Weighted clusters for the spin-1/2 XXZ model on the pyrochlore lattice, Δ = 0.5

Spins 1/2 sit on the infinite pyrochlore lattice (corner-sharing tetrahedra). Its 3D cell has four sites (A1 to A4), and A2(0,0,−1) is A2 shifted by (0,0,−1) cells. Each cell's twelve bonds are equivalent, with J = 1: A1–A2, A1–A2(0,0,−1), A1–A3, A1–A3(1,0,0), A1–A4, A1–A4(0,1,0), A2–A3, A2–A3(1,0,1), A2–A4, A2–A4(0,1,1), A3–A4, A3–A4(−1,1,0).
H = Σ J (SˣᵢSˣⱼ + SʸᵢSʸⱼ + Δ SᶻᵢSᶻⱼ) counts each bond once, with Δ = 0.5 and ħ = 1. Bound the ground-state energy per site, e.

Bounds are rounded outwards (lower ones down, upper ones up), and a tiny safety margin can shift even round values. Gaps and percentages come from the printed numbers.

Let t be the mean of ⟨SˣSˣ + SʸSʸ⟩ over the bonds and z that of ⟨SᶻSᶻ⟩ over the bonds. Then e = 3t + 1.5 z. One bond splits by its total Sᶻ, with levels −0.625, 0.375, 0.125. Term by term, e ≥ −3 × 0.625 = −1.8750.

Any state bounds e from above. These repeat a unit along the given cell vectors, perhaps with commuting or disjoint gates on top, so that interval arithmetic can evaluate them on the infinite lattice.
optimized unit | repeated by | e ≤
four unentangled spins | (1,0,0) (0,1,0) (0,0,1) | −0.25 + 10⁻⁶
four spins with 12 commuting gates exp(−iθSᶻSᶻ), one a bond, in local axes | (1,0,0) (0,1,0) (0,0,1) | −0.3748
one 16-site cluster | (1,1,1) (1,−1,1) (1,−1,−1) | −0.3849
one 16-site cluster joined by four 4-site gates | (1,1,1) (1,−1,1) (1,−1,−1) | −0.4025

For Anderson's cluster bound, spread one cell's total couplings, 12 for t and 6 for z, over the matching terms in a cluster, to make an operator W. Averaged over its symmetry copies, ⟨W⟩ = 4e in the ground state, so e ≥ λ/4 for its lowest eigenvalue λ. The weights can be tuned, and other terms added with weights that cancel over equivalent places, since neither changes that average. These are six of 42 clusters tried with tuned weights, each the best trade-off of bound and simplicity in its size range, except V, picked as a weaker contrast:
I, A1 with four of its six neighbours: A1, A2(0,0,−1), A3(1,0,0), A4(0,1,0), A2
II, A1 with its six neighbours: A1, A2, A3, A4, A2(0,0,−1), A3(1,0,0), A4(0,1,0)
III, A1 with its six neighbours and one further site: A1, A2(0,0,−1), A3(1,0,0), A4(0,1,0), A2, A3, A4, A1(0,0,−1)
IV, a bond with its eight neighbours and two further sites: A1, A2, A3, A4, A1(0,0,1), A2(0,0,−1), A3(1,−1,0), A4(−1,1,0), A3(1,0,0), A4(0,1,0), A3(1,0,1), A4(0,1,1)
V, a hexagon with six of its twelve neighbours: A1, A2, A3(1,0,1), A1(1,0,1), A2(1,0,0), A3(1,0,0), A3, A1(1,0,0), A1(0,0,1), A2(0,0,−1), A2(1,0,1), A3(2,0,1)
VI, a hexagon with eight of its twelve neighbours: A1, A2, A3(1,0,1), A1(1,0,1), A2(1,0,0), A3(1,0,0), A4, A4(0,1,1), A3, A1(0,0,1), A4(0,1,0), A4(1,0,1), A2(0,0,−1), A2(1,0,1)

The table has certified lower bounds on e, with the number of free weights in brackets. The gap is from a row's best bound to the best trial state's energy, relative to that energy's magnitude, 0.4025.
cluster | sites | bonds | equal weights | tuned weights | added pair terms | added four-site terms | gap | seconds
I | 5 | 7 | −0.6292 | −0.5885 (8) | none free | −0.5883 (12) | 46% | 0.1
II | 7 | 12 | −0.5233 | −0.4725 (2) | none free | −0.4725 (3) | 17% | 0.3
III | 8 | 13 | −0.6015 | −0.4725 (16) | −0.4725 (26) | −0.4723 (211) | 17% | 2
IV | 12 | 20 | −0.6169 | −0.4722 (14) | −0.4721 (32) | not run | 17% | 2
V | 12 | 18 | −0.6251 | −0.5907 (2) | −0.5851 (4) | −0.5823 (15) | 45% | 2
VI | 14 | 26 | −0.5617 | −0.4672 (24) | −0.4655 (78) | not run | 16% | 41
On VI, tuned weights close 59% of the gap from −0.5617 and added pair terms 1.1%. The 8 sites of III beat the 12 of V by 0.11.

Number the sites of II from 1 to 7. Each row's terms share its weight evenly.
for | terms | equal weight | mean in a ground state of that W | tuned weight
t | 1–2, 1–3, 1–4, 1–5, 1–6, 1–7 | 6 | −0.116 | 8.754
t | 2–3, 2–4, 3–4, 5–6, 5–7, 6–7 | 6 | −0.167 | 3.246
z | 1–2, 1–3, 1–4, 1–5, 1–6, 1–7 | 3 | −0.049 | 4.865
z | 2–3, 2–4, 3–4, 5–6, 5–7, 6–7 | 3 | −0.083 | 1.135
Equal weights let t be −0.167 on 2–3 but −0.116 on the equivalent 1–2. Tuning gives these two terms the weights 0.54 and 1.5, and both means become −0.129 in a mixture of the tuned W's lowest states. For total Sᶻ = 1/2, 3/2, 5/2, 7/2, W's lowest levels are −1.8897, −1.8855, −1.8896, 1.5000. With these rounded weights, interval Cholesky factorization proves W ≥ −1.8897, so e ≥ −0.4725.

The best lower bound is the table's entry for VI with added pair terms, whose certificate isn't printed. So −0.4655 ≤ e ≤ −0.4025, which is 0.1525 to 0.2155 below the unentangled state's −0.25. Diagonalizing 16 sites with periods (1,1,1) (1,−1,1) (1,−1,−1) gives an uncertified −0.4625.
uncertified mean | optimum of cluster VI | best trial state | difference × coefficient in e
t | −0.1269 | −0.1113 | 0.0468
z | −0.0565 | −0.0457 | 0.0162
The last column adds up to 0.0630, which is cluster VI's gap.

Retuning cluster IV, without added terms, at other values of Δ gives these bounds, beside its uncertified means:
Δ | e ≥ | t | z
−0.1 | −0.3770 | −0.13 | −0.05
0.1 | −0.4063 | −0.13 | −0.05
0.3 | −0.4383 | −0.13 | −0.06
0.7 | −0.5074 | −0.13 | −0.06
0.9 | −0.5438 | −0.13 | −0.06
1.3 | −0.6198 | −0.12 | −0.06
Used as a trial state at another Δ, the original ground state has energy e + (3z)(Δ − 0.5), which can't be below that row's bound. Since e ≤ −0.4025, Δ = 1.3 gives z ≥ (−0.6198 + 0.4025)/2.4 ≥ −0.091 and Δ = −0.1 gives z ≤ (−0.3770 + 0.4025)/(−1.8) ≤ −0.014.